Half molecule, half atom: a lower bound for (t, d, μ⁻)

With rounded mass ratios and Coulomb forces alone, (t, d, μ⁻) has masses 27, 18 and 1 and charges 1, 1 and −1. In the 3D continuum (ħ = 1),
H = p₁²/54 + p₂²/36 + p₃²/2 + 1/r₁₂ − 1/r₁₃ − 1/r₂₃.
E is the bottom of the spectrum at zero total momentum.

Final and intermediate bounds are rounded outwards (lower ones down, upper ones up), with their coefficients and those of P rounded in the safe direction. Gaps come from the printed bounds.

1. The split. H is the sum of a molecule with 1 and 2 fixed and an atom with 3 fixed, so E is at least the sum of their lowest energies:
H′ = p₃²/2 + 0.96(1/r₁₂ − 1/r₁₃ − 1/r₂₃),
H″ = p₁²/54 + p₂²/36 + 1/(25r₁₂) − 1/(25r₁₃) − 1/(25r₂₃).
By scaling, H′ is at least 0.96² times the least value of ε + 1/R, where ε is the lowest level of h = −∇²/2 − 1/r₁ − 1/r₂ with centres R apart.

2. The molecule at a few distances. Put ξ = (r₁ + r₂)/R, η = (r₂ − r₁)/R, x = η² and ψ = (ξ + c)^σ·e^(−pξ)P(x), with σ = 2R/(2p) − 1. Then hψ/ψ + 2p²/R² = (GP/P − f)/(2r₁r₂), where y = 1/(ξ + c),
f = σ[2pc + σ + 1 − 2(p(c² − 1) + cσ)y + (σ − 1)(c² − 1)y²] and GP = (1 − x)(p²P − 2P′ − 4xP″) + 4xP′.
By Barta's inequality, P > 0 and GP ≥ P·max f prove that h is at least −2p²/R². P comes from the power series, and a polynomial is nonnegative on [0, 1] if its coefficients' running sums are.
R = 1.4, p = 1.14: σ = 2.8/2.28 − 1 ≈ 0.22807, and c = 0.9 gives f ≤ 0.749 + 0.006y + 0.034y² ≤ 0.762 for 0 < y ≤ 1/1.9. P = 1 + 0.26x has GP − 0.762P = 0.0176 + 0.400176x − 0.337896x² ≥ 0. So R²ε ≥ −2.5992.
R = 3.6, p = 2.35: σ = 7.2/4.7 − 1 ≈ 0.53191, and c = 0.9 gives f ≤ 3.065 − 0.034y + 0.048y² ≤ 3.065 for 0 < y ≤ 1/1.9. P = 1 + 1.22x + 0.4x² has GP − 3.065P = 0.0175 − 0.00435x + 2.24555x² − 2.209x³ ≥ 0. So R²ε ≥ −11.045.
R = 7.9, p = 4.46: σ = 15.8/8.92 − 1 ≈ 0.77130, and c = 0.9 gives f ≤ 7.559 + 0.237y + 0.034y² ≤ 7.694 for 0 < y ≤ 1/1.9. P = 1 + 6.09x + 7.57x² + 4.09x³ + 1.26x⁴ has GP − 7.694P = 0.0176 + 0.091784x − 0.104012x² + 0.528772x³ + 24.732332x⁴ − 25.063416x⁵ ≥ 0. So R²ε ≥ −39.7832.

3. Between them. R²ε is concave, since in units of R the operator R²h is linear in R. So it lies above its chords, and for U = ε + 1/R:
R ≤ 0.73: the united atom gives R²ε ≥ −2R², and U ≥ −0.631.
0.73 to 1.4: R²ε ≥ 0.605 − 2.289R, so U ≥ 0.605/R² − 1.289/R ≥ −0.687, with the minimum at R ≈ 0.939.
1.4 to 3.6: R²ε ≥ 2.775 − 3.839R, so U ≥ 2.775/R² − 2.839/R ≥ −0.727, with the minimum at R ≈ 1.95.
3.6 to 7.9: R²ε ≥ 13.017 − 6.684R, so U ≥ 13.017/R² − 5.684/R ≥ −0.621, with the minimum at R ≈ 4.58.
R ≥ 7.9: ε rises with R (Lieb and Simon), so U ≥ −39.7832/7.9² ≥ −0.638.
So H′ ≥ −0.96²·0.727 ≥ −0.6701.

4. The atom. Without 1/(25r₁₂) the ground state is exp(−1.08r₁₃ − 0.72r₂₃), at −0.0216 − 0.0144 = −0.036, and the next level is 0.0108 higher. The bare ground state has ⟨r₁₂⟩ = 3/2.16 + 3/1.44 − (3·1.08² + 7·1.08·0.72 + 3·0.72²)/(2·1.8³) = 463/180, so by Cauchy–Schwarz 1/(25r₁₂) is at least 0.04/(463/180) times its projector. That lifts this one state and leaves the next level where it is.
H″ ≥ −0.036 + min(0.04/(463/180), 0.0108) = −0.0252. Together, E ≥ −0.6701 − 0.0252 = −0.6953.

5. Bazley's bound on the whole of H. With p₃² dropped, the bare state exp(−27r₁₃ − 18r₂₃) has ⟨r₁₂⟩ ≤ 0.1029, and the same projection gives E ≥ −45/2 + min(1/0.1029, 27/4) = −15.75.

6. A trial state. Any state's mean energy bounds E from above. Put r₁₂ = x + y, r₁₃ = x + z, r₂₃ = y + z, with volume r₁₂r₁₃r₂₃ dx dy dz. For the weight exp(−αx − βy − γz), let Π = αβγ. In units of 1/Π³, the overlap (the integral of 1) is 2(α + β + γ)(αβ + αγ + βγ) − 4Π, and the integral of 1/r₁₂ is 2α²β² + (α + β + γ)Π. By parts, ψ = e^(−F) has ⟨p²⟩ = ⟨∇²F⟩/2. Take ψ = exp(−r₁₂/2 − 11r₁₃/2).
ψ² has (α, β, γ) = (12, 1, 11), Π = 132 and overlap 2·24·155 − 4·132 = 6912. 1/r₁₂ gives 2·12² + 3168 = 3456, 1/r₁₃ gives 2·132² + 3168 = 38016 and 1/r₂₃ gives 2·11² + 3168 = 3410.
Then p₁² gives (1/2)·3456 + (11/2)·38016 = 210816, p₂² gives (1/2)·3456 = 1728 and p₃² gives (11/2)·38016 = 209088. The kinetic energy is (1/54)·210816 + (1/36)·1728 + (1/2)·209088 = 108496 and the net attraction is −3456 + 38016 + 3410 = 37970.
Multiplying the exponents by λ gives ⟨H⟩ ≤ 15.697λ² − 5.4933λ. At λ ≈ 0.1750, E ≤ −5.4933²/(4·15.697) ≤ −0.4806. That fails to prove binding: an atom with the other particle far away does better, E ≤ −27/56 ≤ −0.4821.

Result: −0.6953 ≤ E ≤ −0.4821. Relative to the separate atom's binding, 0.4821, the gaps are 44.2% (molecule plus atom) and 3167% (Bazley).